Onsager's bound for 120 ions in a round harmonic trap

120 classical point ions move in three dimensions, each of charge q = 1. A pair at distance r has the energy qq′/r, and the trap gives each particle ρ²/2, where ρ is its distance from the centre. Enclose the lowest energy E₀.

Bounds are rounded outwards (lower ones down, upper ones up). Gaps come from the printed bounds.

Onsager's idea is to smear each charge over a ball of radius a. By Newton's theorem that can only lower the repulsions, and it adds the self-energy 3q²/(5a). The result is a charged fluid, whose energy is convex in its density, so it can't lie below the fluid's equilibrium.

The fluid. A layer that encloses the charge y balances at ρ³ = y, and adds (3/2)(y²)^(1/3) per unit charge, whose integral is 0.9(y⁵)^(1/3). Here y runs from 0 to 120, so ρ runs from 0 to 4.9324 and the energy is 2627.51.

Smearing also raises a particle's trap energy by (3/10)qa². The two costs are least at a³ = q, when the ball has the fluid's density, and then total 0.9q²/a. So a = 1, and with the unrounded a each particle costs 0.9. Subtracting 108.00 gives E₀ ≥ 2519.51.

The best of 270 numerical descents gives 2519.51 ≤ E₀ ≤ 2521.02. Its particles lie at these ρ:
fluid | crystal | 2a | median distance to the nearest particle
0.00–4.93 | 6 at 1.21–1.22, 32 at 2.51–2.80, 82 at 4.11–4.30 | 2.00 | 1.63

Overlapping balls account for 19.3% of the gap (uncertified, from unrounded values): 459 pairs within 2.00, the closest at 1.54. The rest is the smeared crystal's energy above the fluid's. Relative to the correlation energy, 106.5, by which the crystal undercuts the 2627.51 of the fluid, the gap is 1.4%. Other shapes, each at its best size, do no better:
smearing | lower bound | gap
hollow spheres | 2514.11 | 6.5%
Gaussian clouds | 2515.84 | 4.9%

By the virial theorem the trap holds a third of E₀, so in any ground state its energy is between 839.83 and 840.34, and the root-mean-square ρ between 3.7412 and 3.7425.